Relaxation rate of a birth–death process with pairwise autocatalysis

A count n = 0, 1, 2, … rises by one at rate b(n) = 4 + 0.5n(n − 1) (inflow + pairwise autocatalysis) and falls by one at rate d(n) = n(n − 1) + 12n/(n + 2) (pairwise competition + Michaelis–Menten removal). Bound the generator's gap Δ, with no cut-off on n.

Bounds are rounded outwards (lower ones down, upper ones up). Percentages come from the printed bounds.

For any observable f, the differences f(n+1) − f(n) decay under a tridiagonal matrix whose row n is −d(n), a(n) = b(n) + d(n+1), −b(n+1). Constants drop out, so its lowest level is Δ. A positive trial vector with successive ratios v(n) gives Chen's Barta-type bound Δ ≥ inf κ(n), κ = a(n) − d(n)/v(n−1) − b(n+1)v(n).
With v = 1, κ = (n³ + 5n² + 6n + 24)/[(n + 2)(n + 3)], and runs 4, 3, 3.2, 3.8, 32/7, 38/7, …. Its least value is at n = 1, so Δ ≥ 3.

From π(n+1)/π(n) = b(n)/d(n+1), the equilibrium π runs 0.358, 0.358, 0.179, 0.068, 0.024, 0.0083, 0.0030, …, with median 1. Hardy's inequality gives Δ ≥ 1/(4B), where B is the largest product of a tail's probability and the resistance Σ1/(πb) between it and the median. From the unrounded π, the largest on each side are 1/b(0) = 1/4 for n = 0 and 0.284 × 0.698 for n ≥ 2. So Δ ≥ 1/(4 × 0.25) ≥ 1.00.

To force κ ≥ x, take p(n) = b(n+1)v(n) from the pivots p(n) = a(n) − x − b(n)d(n)/p(n−1):
n | b | d | a | p at x = 3.57, rounded down | at 3.58, up
0 | 4 | 0 | 8 | 4.43 | 4.42
1 | 4 | 4 | 12 | 4.818 | 4.801
2 | 5 | 8 | 18.2 | 6.327 | 6.289
3 | 7 | 13.2 | 27 | 8.825 | 8.728
4 | 10 | 20 | 270/7 | 12.33 | 12.08
5 | 14 | 200/7 | 53 | 16.98 | 16.31
6 | 19 | 39 | 211/3 | 23.12 | 21.33
7 | 25 | 154/3 | 90.6 | 31.52 | 26.86
8 | 32 | 65.6 | 1252/11 | 43.64 | 32.09
9 | 40 | 900/11 | 140 | – | 34.44
10 | 49 | 100 | 2199/13 | – | 23.3
11 | 59 | 1562/13 | 1409/7 | – | −106.5
As p(8) ≥ b(9), continue with v = 1. Then κ(9 + j) − 3.57 ≥ (100j³ + 2843j² + 25689j + 74076)/[100(j + 11)(j + 12)] ≥ 0, so Δ ≥ 3.57. The pivot −106.5 shows that a finite block has a level at or below 3.58, so Δ ≤ 3.58.

The same two tests, with x optimized:
pivots kept | tail v | Δ ≥ | Δ ≤ | width over the best upper bound | seconds
2 | 21/20 | 3.23 | 5.53 | 64% | 0.07
5 | 1 | 3.503 | 3.80 | 8.3% | 0.08
7 | 1 | 3.560 | 3.630 | 2.0% | 0.07
10 | 1 | 3.5760 | 3.5830 | 0.20% | 0.07
12 | 1 | 3.57725 | 3.5788 | 0.043% | 0.07
15 | 1 | 3.57752 | 3.57767 | 0.0042% | 0.08
17 | 1 | 3.57754 | 3.57758 | 0.0011% | 0.07

So 3.57754 ≤ Δ ≤ 3.57758, a width of 0.0011% of the upper bound. Hardy reaches 28% of that bound, and v = 1 reaches 84%. The test function n has ⟨b⟩/Var n ≈ 4.70/1.30, about 1.01 times that bound (uncertified).